Gap of an XYZ ferromagnet at its factorizing field on the kagome lattice

Spins ½ sit on the kagome lattice (each site has 4 neighbours). H sums a term h over the bonds: P + (3/2)Q, where P projects on 2|↑↑⟩ − 3|↓↓⟩ and Q on the singlet. Bound the least nonzero level Δ in the limit of large tori.

All bounds are rounded outwards (lower ones down, upper ones up). The percentage width comes from the printed bounds.

In Pauli matrices, h = 5/8 − (63/104)XX′ − (15/104)YY′ − (1/8)ZZ′ − (5/52)(Z + Z′). The two uniform products of |↑⟩ ± (√6/3)|↓⟩ have zero energy, and overlap by 1/5 per site.

Upper bounds. Call one ground state's spin 0 and the orthogonal spin 1. Then h gives 01 the energy 63/52 and 11 the energy 1/13, with amplitude −15/52 for 01 ↔ 10 and −√6/13 for 01 ↔ 11. Waves of a few flips become orthogonal to both ground states on large tori. One flip spread evenly over all sites costs 4 × 12/13 = 48/13. The normalized uniform waves of one flip and two on bonds have the matrix [[48/13,−4√3/13], [−4√3/13,88/13]], whose lowest level gives Δ ≤ 3.61. Bloch waves of all configurations within 1, 2 moves of one flip (9, 35 per cell, 0.06 s) give 3.61, 3.60, and 96.5% of the best one's weight is on single flips. Allowing up to 5 moves gains nothing in the first 3 digits.

Lower bounds come from H² ≥ γH. In H², products of disjoint bonds are ≥ 0, and adjacent ones obey {h,h′} ≥ −c(h + h′), with c set by the worse parity sector of three spins:
on ↓↑↑, ↑↓↑, ↑↑↓, ↓↓↓: h + h′ = [[55,−39,0,−24], [−39,78,−39,0], [0,−39,55,−24], [−24,0,−24,72]]/52, {h,h′} = [[1248,−2145,2097,−1800], [−2145,3042,−2145,1872], [2097,−2145,1248,−1800], [−1800,1872,−1800,2592]]/2704, c = 0.2969 ≤ 0.297
Also h ≤ h² ≤ (3/2)h. So each bond is left with γ = 1 − 6 × 0.297 ≈ −0.78, which proves nothing.

Knabe's argument squares the star of bonds at each site, which counts each adjacent pair once and each h² twice. The star of 4 has gap ≥ 1.062 (a root of 2704x⁴ − 32760x³ + 134705x² − 215310x + 112536). Then each bond is left with γ = 1.062 + 1.062 − 3/2, and Δ ≥ 0.624.
The triangles of bonds have gap 21/13. Square each instead, correct the count of h², and pay c for the adjacent pairs left over. Then each bond is left with γ = 1 × 21/13 − 4 × 0.297, and Δ ≥ 0.427.

A semidefinite program instead splits H² − γH, sharing out its nearby products and each P and Q among clusters so that every cluster's operator is ≥ 0:
clusters added | shapes so far | unknown weights | Δ ≥ | seconds
three connected sites | 2 | 4 | 1.05 | 0.02
a site with its neighbours and all their mutual bonds | 3 | 13 | 1.77 | 0.06
loops of 3 and 6 sites | 4 | 18 | 2.02 | 0.1
all connected sets of 4 | 7 | 40 | 2.07 | 0.2
all connected sets of 5 | 15 | 137 | 2.67 | 0.4
two loops with a common bond, up to 7 sites | 16 | 163 | 3.36 | 0.7
Without the products of disjoint bonds, the last row would give 1.62.

So 3.36 ≤ Δ ≤ 3.60, a width of 6.7% of the upper bound.